Second-order bounds on the quadrupole moment Θ_zz of bismuthine

Bismuthine, BiH₃, has three equal bonds from Bi, spaced evenly about the z axis at the polar angle ∠HBiz, one of them in the yz plane. It has Bi–H = 1.81 Å and ∠HBiz = 55°. Ĥ is the Coulomb Hamiltonian of 8 electrons (18 more are frozen) in 8 orbitals: 4a₁² 4e⁴ 5a₁² of Hartree–Fock (RHF) in def2-TZVP (whose core potential replaces a further 60 electrons, not counted in the labels), and the span of their 4 most occupied MP2 natural virtuals. Its rounded integrals define a finite-basis problem, not the continuum one. Energies are in Eh, with totals counted from E(RHF) = −215.263 Eh. The Fock levels are 4a₁ −0.776, 4e −0.435, 5a₁ −0.367, 5e 0.230, 6a₁ 0.355 and 7a₁ 0.456. Percentages are uncertified weights of vectors in excitations i → a of the RHF determinant (only the largest are listed).

ψ is the lowest of 924 ¹A′ states (in Cs), and A is the quadrupole moment Θ_zz, ½Σq(3z² − r²) over all charges q, about the centre of nuclear charge (in ea₀²). Operators are projected on these states. Enclose ⟨A⟩ in ψ with a width quadratic in the error of the trial states φ: the normalized Møller–Plesset wavefunctions through a given order. A sharp floor under the second level may be used. Bounds are rounded outwards. Widths are taken from the printed bounds; other table entries, intermediate steps and diagnostics use unrounded values.

As exceptions, shares of the width and ratios quoted in the text come from the printed numbers. The bound s on the sine of φ's angle to ψ is rounded up.

The one-electron matrix of A has the rounded eigenvalues −5.81, −3.4, 0.1 (×2), 0.25, 1.69 (×2), 1.98, and the nuclei and frozen electrons add −0.96. Filling the unrounded ones from either end with 4 pairs gives A₋ = −19 ≤ A ≤ A₊ = 10.3. The second ¹A′ level (74% 5a₁ → 5e), rounded down, is β = 0.291. A verified Cholesky factorization of Ĥ − β plus a rank-one term proves that only ψ lies below it (this step needs the whole matrix, and is not timed below). Let E and a be the means in φ, r = (Ĥ − E)φ, σ = ‖r‖ and f = (A − a)φ. By Temple and Eckart, the sine of φ's angle to ψ is at most s = σ/√(σ² + (β − E)²).

For x ⊥ φ, subtracting [Ĥ, |x⟩⟨φ| − |φ⟩⟨x|] from A leaves ⟨A⟩ unchanged since ψ is an eigenstate (the hypervirial theorem). In φ, the mean becomes a′ = a − 2⟨r, x⟩ and the spread ρ = ‖f − Kx‖, where K is Ĥ − E projected off φ. Splitting ψ along and across φ then puts ⟨A⟩ between a′ ∓ 2sρ + s²(A∓ − a′ ∓ 2σ‖x‖), and solving Kx ≈ f removes the term linear in s.

Order 3 has E = −0.0609 and σ = 0.01935, so s = 0.01935/√(0.01935² + 0.3519²) ≈ 0.055. It has a = −1.4547, ‖f‖ = 5.250 and ⟨r, f⟩ = −0.00539. On f, K has mean 0.78270 and root mean square 0.82751, so the best multiple is x = (0.78270/0.82751²) f = 1.14 f, with ρ = 5.250×√(1 − (0.78270/0.82751)²) ≈ 1.70. With x minimizing ρ among m vectors f, Kf, …:
m | ms | ρ | ‖x‖ | a′ | 2sρ | lower | upper
0 | – | 5.25 | 0 | −1.4547 | 0.576 | −2.1 | −0.8
1 | 2 | 1.70 | 6.00 | −1.4424 | 0.187 | −1.69 | −1.21
2 | 5 | 0.666 | 7.72 | −1.4274 | 0.0731 | −1.56 | −1.31
4 | 9 | 0.139 | 8.29 | −1.4174 | 0.0152 | −1.49 | −1.36
8 | 14 | 0.0104 | 8.34 | −1.4153 | 0.00114 | −1.471 | −1.377
16 | 20 | 2.76×10⁻⁵ | 8.34 | −1.4153 | 3.03×10⁻⁶ | −1.470 | −1.379

At m = 8 the bounds are −1.4153 − 0.00114 − 0.00301×(17.58 + 0.32) and −1.4153 + 0.00114 + 0.00301×(11.72 + 0.32). The two terms in ρ are then 2.4% of the width, against 89% at m = 0. The last x is 42% 5a₁ → 6a₁, 25% 4a₁ → 7a₁ and 14% 4e → 5e, and its largest contributions to a′ − a are 0.015 (5a₁ → 6a₁), 0.011 (4e → 5e) and 0.0072 (4e 5a₁ → 5e 6a₁).

Diagonalization gives −1.415140, from which these errors are counted. Each row uses the first m within 15% of its best width, and the last column divides its width by 0.125, the distance from RHF's −1.540 to the uncertified true −1.415 (A₋ or A₊ marks a bound no better than that):
φ | dimension | σ | s | error of a | of the last a′ | width at m = 0 | m used | lower | upper | relative width
RHF | 1 | 0.246 | 0.646 | −0.12 | 0.024 | 26 | 4 | −12 | 6 | 140
order 1 | 87 | 0.0893 | 0.252 | −0.12 | 0.0016 | 7.2 | 4 | −2.8 | −0.4 | 19
order 2 | 625 | 0.0405 | 0.115 | −0.074 | −0.00022 | 2.9 | 8 | −1.66 | −1.24 | 3.4
order 3 | 913 | 0.0193 | 0.0549 | −0.040 | −0.00016 | 1.3 | 8 | −1.471 | −1.377 | 0.75
order 4 | 924 | 0.00936 | 0.0266 | −0.020 | −5.0×10⁻⁵ | 0.59 | 8 | −1.429 | −1.406 | 0.18
order 6 | 924 | 0.00216 | 0.00614 | −0.0046 | −2.3×10⁻⁶ | 0.14 | 16 | −1.4159 | −1.4146 | 0.010
order 8 | 924 | 0.000482 | 0.00137 | −0.00088 | −4.2×10⁻⁸ | 0.030 | 16 | −1.415173 | −1.415117 | 0.00045

From order 1 to order 8, s falls 180-fold, the plain width 240-fold and the corrected one 43000-fold. The RHF value, −1.5397681, is first excluded by order 3, and order 8 proves that correlation in this space raises ⟨A⟩ by 0.124595 to 0.124652 ea₀². ⟨A⟩ is negative, as order 1 is the first to prove. Of the uncertified shift, 0.125, changes of occupation (chiefly 4e −0.082, 5a₁ −0.042, 5e +0.088, 6a₁ +0.034 and 7a₁ +0.008) supply 0.021. The other 0.104 is off-diagonal, A_pq times the density matrix, with its largest terms from 5a₁–6a₁ (2×1.76×0.0215 ≈ 0.076), 4e–5e (4×0.757×0.0232 ≈ 0.070) and 5a₁–7a₁ (2×1.27×(−0.0153) ≈ −0.039).

Changing ∠HBiz from 55°, with new orbitals, order 8 gives:
∠HBiz | RHF | range | s | m | ρ | a′ | lower | upper
65° | −1.68 | [−22, 11.8] | 0.0016 | 16 | 2.0×10⁻⁵ | −1.673496 | −1.673547 | −1.673462
75° | −2.28 | [−27.6, 16.3] | 0.0032 | 16 | 6.5×10⁻⁵ | −2.28231 | −2.28257 | −2.28212

So ⟨A⟩ falls at each step from 55° to 75°.